Four electrons on a ring with a barrier

Four electrons (ħ = m = 1) move in the continuum on a ring of circumference 12, with −6 ≤ x ≤ 6, in the potential v(x) = χ[−0.5, 0.5], where χ is 1 on its interval and 0 elsewhere. They have the softened Coulomb repulsion w(r) = 1/√(r² + 0.25) along the chord r = (12/π)|sin(πΔx/12)|. E is the lowest singlet without flux. What does a flux Φ of half a quantum do?

Bounds, including those on w and one-electron levels, are rounded outwards (lower ones down, upper ones up). Gaps come from the printed numbers.

The lowest one-electron levels are:
Φ | orbital | free wavenumber | energy to first order in v | certified at least
0 | 1 | 0 | 0 + 0.083 | 0.027
0 | 2, 3 | ±(1/6)π | 0.137 + 0.083 ± 0.080 | 0.140, 0.251
0 | 4, 5 | ±(1/3)π | 0.548 + 0.083 ± 0.069 | 0.560, 0.702
½ | 1, 2 | ±(1/12)π | 0.034 + 0.083 ± 0.082 | 0.035, 0.111
½ | 3, 4 | ±(1/4)π | 0.308 + 0.083 ± 0.075 | 0.315, 0.447
Dropping w gives E ≥ 2 × 0.027 + 2 × 0.140 = 0.334, and w ≥ w(12/π) ≥ 0.259 for each of six pairs raises that to 1.888.

A preliminary trial state gives E ≤ 3.05. Bazley's inequality w ≥ P[P(w + c)⁻¹P]⁻¹P − c holds for any projection P and shift c > 0. If P keeps the orbital products with energy under the cutoff 3.05 + 6c, all others stay at or above 3.05, and a finite matrix gives the bound. Projected singly, the pairs in the orbitals (1,1,2,2), even or odd under exchange, would trade means for harmonic means:
pair | number | ⟨w⟩ | 1/⟨1/(w + 0.2)⟩ − 0.2
(1,1) even | 1 | 0.654 | 0.484
(1,2) odd | 3 | 0.575 − 0.247 ≈ 0.328 | 0.312
(1,2) even | 1 | 0.575 + 0.247 ≈ 0.822 | 0.621
(2,2) even | 1 | 0.644 | 0.451
First order is about 0.334 + 0.654 + 3 × 0.328 + 0.822 + 0.644 ≈ 3.438. The cutoff 4.25 keeps 336 singlets and gives 3.016. The best trial state's main configurations in the first eight orbitals have these uncertified weights.
orbitals | energy | in that matrix's lowest state | in the best trial state
(1,1,2,2) | 2 × 0.027 + 2 × 0.140 = 0.334 | 0.6155 | 0.6023
(1,2,3,4) | 0.027 + 0.140 + 0.251 + 0.560 = 0.978 | 0.0771 | 0.0790
(1,2,2,3) | 0.027 + 2 × 0.140 + 0.251 = 0.558 | 0.0681 | 0.0668
(1,1,3,3) | 2 × 0.027 + 2 × 0.251 = 0.556 | 0.0552 | 0.0579
(2,2,3,3) | 2 × 0.140 + 2 × 0.251 = 0.782 | 0.0400 | 0.0392
(1,1,2,4) | 2 × 0.027 + 0.140 + 0.560 = 0.754 | 0.0219 | 0.0221
(1,2,2,5) | 0.027 + 2 × 0.140 + 0.702 = 1.009 | 0.0210 | 0.0216
all others | – | 0.1012 | 0.1111

Rayleigh–Ritz gives upper bounds, and gaps are relative to w's effect, 2.69.
c | cutoff | states | lower | upper | gap | time
0.2 | 4.25 | 336 | 3.016 | 3.028 | 0.45% | 0.16 s
0.7 | 7.25 | 1042 | 3.0226 | 3.0259 | 0.12% | 0.97 s
So 3.0226 ≤ E ≤ 3.0259. The trial state has ⟨Σw⟩ ≈ 2.43 and largest natural occupations 1.699, 1.659, 0.390, 0.200.

The same method encloses the other states.
state | bound without w | main orbitals and weight | lower | upper | minus E
lowest triplet at Φ = 0 | 0.445 | (1,1,2,3), 74% | 3.0198 | 3.0229 | [−0.0061, 0.0003]
lowest quintet at Φ = 0 | 0.978 | (1,2,3,4), 97% | 3.23493 | 3.23539 | [0.20903, 0.21279]
lowest singlet at Φ = ½ | 0.292 | (1,1,2,2), 68% | 2.9620 | 2.9654 | [−0.0639, −0.0572]
lowest triplet at Φ = ½ | 0.496 | (1,1,2,3), 69% | 3.0749 | 3.0778 | [0.0490, 0.0552]
lowest quintet at Φ = ½ | 0.908 | (1,2,3,4), 97% | 3.17074 | 3.17124 | [0.14484, 0.14864]
The flux lowers the ground state by between 0.0544 and 0.0609. The ground state is a triplet or singlet at Φ = 0 and a singlet at Φ = ½.

Other repulsions give:
w | ground state at Φ = 0 | at Φ = ½ | shift
0.1/√(r² + 0.25) | singlet [0.63981, 0.64044] | singlet [0.59113, 0.59176] | [−0.04931, −0.04805]
0.25/√(r² + 0.25) | singlet [1.0746, 1.0768] | singlet [1.0200, 1.0221] | [−0.0568, −0.0525]
0.5/√(r² + 0.25) | singlet [1.7580, 1.7619] | singlet [1.6983, 1.7018] | [−0.0636, −0.0562]
1.5/√(r² + 0.25) | triplet [4.1846, 4.1902] | singlet [4.1482, 4.1519] | [−0.0420, −0.0327]